Bounds on ground-state correlations in the Hubbard model with exchange on a chain with triangles and five sites per cell at n = 1

Spin-½ electrons move on an infinite one-dimensional lattice with sites A, B, C, D and E in each cell. Each cell's bonds, with the far end's cell offset in brackets, are of three types:
  α: A–B, A–D, B–D
  β: A–E, B–E, D–E, C–A(1), C–B(1), C–D(1)
  γ: C–E
Each site has four bonds.

  H = Σ_bonds [−t T_ij + J S_i·S_j] + Σ_sites U d_i,

with T_ij = Σ_σ (c†_iσ c_jσ + h.c.), n_i = n_i↑ + n_i↓, d_i = n_i↑ n_i↓ and S_i the spin at i. Here t = 1, J = −0.4 and U = 8. There is n = 1 electron per site, and e is the ground-state energy per site. What can be proved about ⟨d(C0)⟩ and ⟨S(C0)·S(E0)⟩ and about other local means, in any ground state averaged over the translations and point symmetries of H? Sites are named by position, so B1 is site B of cell 1.

Bounds and proved ranges are rounded outwards (lower ends down, upper ends up), and a tiny safety margin can shift even round values. Percentages and ratios come from the printed numbers.

Averaging also over spin rotations changes none of the means bounded here. The state's expectation values (moments) have the given density, and obey four more kinds of constraint. Minimizing and maximizing a mean over all symmetric moments that do so is a semidefinite program, whose dual certifies the range.

Positivity: ⟨O†O⟩ ≥ 0 for every O on one bond, and for all linear combinations of the following. Operators are taken from windows: those of radius 0 to 3, counted in bonds, around the sites A0 E0 hold 2, 6, 10 and 14 sites. The largest supplies c_i; b_i. That of radius 1 supplies S_i; {n_i, n_i²}; c_i c_i; c†_i c_j; c_i c_j; ñ_i c_j; S_i c_j; c†_i c_j c_j. Here a pair i, j is a bond; ñ_i = n_i − 1; b_iσ = (2n_i,−σ − 1)c_iσ. Adjoints and all spin components are included. Positivity is also imposed for all O on the sites A0 B0 C0 E0. These involve 839 moments and give e ≥ −0.3555.

Energy: a ground state lies below every trial state. Uncorrelated sites, filled at random so as to minimize just the on-site terms, have energy 0. A Hartree–Fock state in a doubled cell (local spins up to 0.47, hardly any net spin) gives e ≤ −0.2702. Matrix-product states of bond dimension 16, 40 and 100 give e ≤ −0.2953, −0.2957 and −0.2958. So the moments' energy is held below −0.2958.

Stationarity: ⟨[H, O]⟩ = 0 for every number-conserving O. A search among O of low degree gave 17 independent equations with no new moments, raising the bound to −0.3534. Examples follow. We write P_ij = c†_i↑ c†_i↓ c_j↓ c_j↑ + h.c., X_ij = Σ_σ (c†_iσ c_jσ + h.c.) n_i,−σ, Y_ij = Σ_σ (c†_iσ c_jσ + h.c.)(n_i,−σ − n_j,−σ)², S_ij = ½ c†_i σ c_j + h.c. (σ being the Pauli matrices) and R_kij = c†_k↑ c†_k↓ (c_i↓ c_j↑ + c_j↓ c_i↑) + h.c.
O = Σ_σ c†_iσ c_jσ − h.c., with i = E1, j = A1, gives after merging equivalent terms
  −2⟨n(A1)⟩ + 2⟨n(C1)⟩ − 2⟨T(A1,B1)⟩ − ⟨T(A1,C1)⟩ + 2⟨T(A1,E1)⟩ − 7.7⟨X(A1,E1)⟩ + 7.7⟨X(E1,A1)⟩ + ⟨T(C0,E1)⟩ − 0.4⟨S(C1)·S(A1,E1)⟩ + 0.4⟨S(C0)·S(A1,E1)⟩ = 0.
From the best trial state's unrounded means these terms are about −2.05, 1.92, −0.10, −0.003, 0.93, −2.12, 1.48, −0.07, 0.002 and 0.01, which cancel to two decimals. Without stationarity, the moments found at the lowest and highest ⟨d(C0)⟩ make it −1.06 and 0.94.
O = Σ_σ n_i,−σ c†_iσ c_jσ − h.c., with i = B0, j = A0, gives after merging equivalent terms
  4⟨d(A0)⟩ − ⟨n(A0) n(B0)⟩ + 4⟨S(A0)·S(B0)⟩ + 2⟨P(A0,B0)⟩ + ⟨X(A0,B0)⟩ + 3.85⟨Y(A0,B0)⟩ + 2⟨X(A0,E0)⟩ − 0.5⟨n(A0) T(B0,D0)⟩ + 2⟨S(A0)·S(B0,D0)⟩ + ⟨R(A0,B0,D0)⟩ − ⟨n(A0) T(B0,E0)⟩ + 4⟨S(A0)·S(B0,E0)⟩ + 2⟨R(A0,B0,E0)⟩ = 0.
From the best trial state's unrounded means these terms are about 0.19, −1.05, 0.87, −0.01, 0.09, 0.00, 0.55, −0.02, −0.06, −0.01, −0.47, −0.09 and 0.01, which cancel to two decimals. Without stationarity, the moments found at the lowest and highest ⟨d(C0)⟩ make it 0.02 and 0.04.

Stability: the state is a ground state of H − μN for some chemical potential μ, so ⟨O†[H − μN, O]⟩ ≥ 0. This is imposed for linear combinations of one-site operators from the window of radius 1. Since μ is unknown, they have to conserve N. For Hermitian O it is the sum rule ⟨[O, [H, O]]⟩ ≥ 0:
  O = n(C0) gives ⟨T(C0,E0)⟩ + 3⟨T(C0,A1)⟩ ≥ 0;
  O = d(C0) gives ⟨X(C0,E0)⟩ + 3⟨X(C0,A1)⟩ ≥ 0;
  O = Sᶻ(C0) gives 0.25⟨T(C0,E0)⟩ + (4/15)⟨S(C0)·S(E0)⟩ + 0.75⟨T(C0,A1)⟩ + 0.8⟨S(C0)·S(A1)⟩ ≥ 0.

The table has the proved ranges as constraints are added, and then as some are weakened again.
constraints | ⟨d(C0)⟩ | ⟨S(C0)·S(E0)⟩ | seconds
single bonds and energy | 0.000 to 0.624 | −0.750 to 0.250 | <0.1
positivity and energy | 0.011 to 0.134 | −0.676 to 0.227 | 6
+ stationarity | 0.026 to 0.106 | −0.651 to 0.223 | 6
+ stability | 0.026 to 0.106 | −0.651 to 0.223 | 6
all four, with the mean-field ceiling −0.2702 | 0.018 to 0.120 | −0.666 to 0.235 | 6
no energy ceiling | 0.000 to 0.823 | −0.702 to 0.250 | 5
no energy ceiling and no stability | 0.000 to 0.954 | −0.703 to 0.250 | 5
For ⟨d(C0)⟩, stationarity narrows the range by 35%. With no ceiling it is 10 times as wide, and there stability cuts 14% of the range. For ⟨S(C0)·S(E0)⟩, stationarity narrows the range by 3.2%. The ceiling adds little.

With all constraints, the proved ranges are these, beside uncertified values.
mean | bonds apart | proved range | best trial state | mean field
⟨n(A0)⟩ | 0 | 0.967 to 1.053 | 1.026 | 1.023
⟨n(C0)⟩ | 0 | 0.921 to 1.050 | 0.962 | 0.966
⟨d(C0)⟩ | 0 | 0.026 to 0.106 | 0.043 | 0.042
⟨d(A0)⟩ | 0 | 0.024 to 0.086 | 0.048 | 0.042
⟨T(C0,E0)⟩ | 1 | −0.001 to 1.097 | 0.443 | 0.488
⟨T(A0,E0)⟩ | 1 | 0.183 to 0.604 | 0.467 | 0.461
⟨T(A0,B0)⟩ | 1 | 0.016 to 0.537 | 0.051 | 0.046
⟨T(A0,C0)⟩ | 2 | −0.239 to 0.200 | 0.003 | 0.011
⟨S(C0)·S(E0)⟩ | 1 | −0.651 to 0.223 | −0.152 | −0.213
⟨S(A0)·S(E0)⟩ | 1 | −0.324 to 0.126 | −0.120 | −0.224
⟨S(A0)·S(B0)⟩ | 1 | −0.276 to 0.230 | 0.217 | 0.220
⟨S(C0)·S(E1)⟩ | 2 | −0.660 to 0.250 | 0.179 | 0.191
⟨n(A0) n(B0)⟩ | 1 | 0.900 to 1.102 | 1.046 | 1.044
⟨n(A0) n(E0)⟩ | 1 | 0.932 to 1.007 | 0.959 | 0.960
⟨n(C0) n(E0)⟩ | 1 | 0.777 to 1.079 | 0.902 | 0.903
⟨n(A0) n(C0)⟩ | 2 | 0.929 to 1.049 | 0.985 | 0.987

The sign of the spin correlation is left open for ⟨S(C0)·S(E0)⟩, ⟨S(A0)·S(E0)⟩, ⟨S(A0)·S(B0)⟩ and ⟨S(C0)·S(E1)⟩. The ranges exclude none of the mean-field values. The energy itself is known to 19% of the 0.2958 gained over the uncorrelated sites: −0.3534 ≤ e ≤ −0.2958.